Barta's bound for the Heisenberg model on a 9-site fragment of the square lattice

For 9 spins 1/2, H = Σ Sᵢ·Sⱼ over 11 bonds: 1–2, 1–5, 2–3, 2–6, 3–7, 4–5, 5–6, 5–8, 6–7, 6–9, 8–9. Bound the lowest energy E with total Sᶻ = 1/2, and the step from E to the lowest energy with Sᶻ = 3/2.

Bounds are rounded outwards (lower ones down, upper ones up) unless marked “about”. Errors and the step's range come from the printed bounds.

Rotating the sublattice {2,5,7,9} by π about z (Marshall) makes every exchange element −1/2, so E ≥ min Hψ/ψ for any ψ > 0 on the 126 configurations with 4 spins down. By Lieb–Mattis the ground state has spin (5 − 4)/2 = 1/2, so E is its energy. If a counts antiparallel bonds, ψ = 1 has Hψ/ψ = 2.75 − a. As a is at most 11 and averages 11×2×4×5/(9×8) = 55/9, −8.25 ≤ E ≤ −3.361.

Take ψ = tᵃ with t = 1.33. Exchanging an antiparallel bond's spins adds −½t^(the change in a) to the diagonal energy. The worst configuration at each a:
a | configurations | down spins of the worst | Hψ/ψ
11 | 1 | {2,5,7,9} | −2.75 − ½(2t⁻² + 3t⁻³ + 4t⁻⁴ + t⁻⁵ + t⁻⁶) ≥ −4.803
10 | 1 | {1,3,6,8} | −2.25 − ½(4t⁻² + 2t⁻³ + 3t⁻⁴ + t⁻⁵) ≥ −4.406
9 | 5 | {2,5,7,8} | −1.75 − ½(t² + t⁻¹ + 4t⁻² + 3t⁻³) ≥ −4.779
8 | 13 | {3,5,6,8} | −1.25 − ½(t² + t + 1 + 2t⁻¹ + 3t⁻²) ≥ −4.900
7 | 26 | {2,5,6,8} | −0.75 − ½(t² + 2t + 3 + t⁻¹) ≥ −4.841
6 | 34 | {1,3,5,8} | −0.25 − ½(t⁴ + t² + 2t + 1 + t⁻¹) ≥ −4.905
5 | 34 | {2,6,7,9} | 0.25 − ½(t⁶ + t² + t + 1 + t⁻¹) ≥ −4.943
4 | 8 | {1,2,3,4} | 0.75 − ½(t⁵ + 2t² + t) ≥ −3.765
3 | 4 | {1,4,5,8} | 1.25 − ½(t⁶ + t³ + t²) ≥ −3.579
So E ≥ −4.943. Raising t worsens the row a = 5, and lowering it a = 8. Numerically, those values of a hold 4.4% and 22% of the true state's weight.

For comparison, H is the sum of the stars of 2, 3 and 4 bonds around {2,5,7,9}, with the minima −(2 + 2)/4, −(3 + 2)/4 and −(4 + 2)/4, so E ≥ −2×1 − 1.25 − 1.5 = −4.75.

The eigenvector certifies −4.41781 ≤ E ≤ −4.41780. Barta's and Rayleigh's bounds, each optimized, with parameters counted after symmetry and errors relative to that upper end:
  tᵃ (1 parameter): −4.900 (11%) and −4.202 (4.9%)
  a factor per bond and site (19 parameters): −4.672 (5.8%) and −4.370 (1.1%)
  + pairs at distance 2 (32 parameters): −4.528 (2.5%) and −4.407 (0.24%)
  + all pairs (35 parameters): −4.516 (2.2%) and −4.4100 (0.18%)
Rayleigh's best t is about 1.428, and at its unrounded value Barta's bound is about −6.6.

With 3 spins down, such functions give [−3.777, −3.645]. So by them alone the step lies between −3.777 + 4.41 = 0.633 and −3.645 + 4.516 = 0.871. That sector's eigenvector certifies [−3.65586, −3.65585], and the two eigenvectors narrow the difference to [0.76194, 0.76196].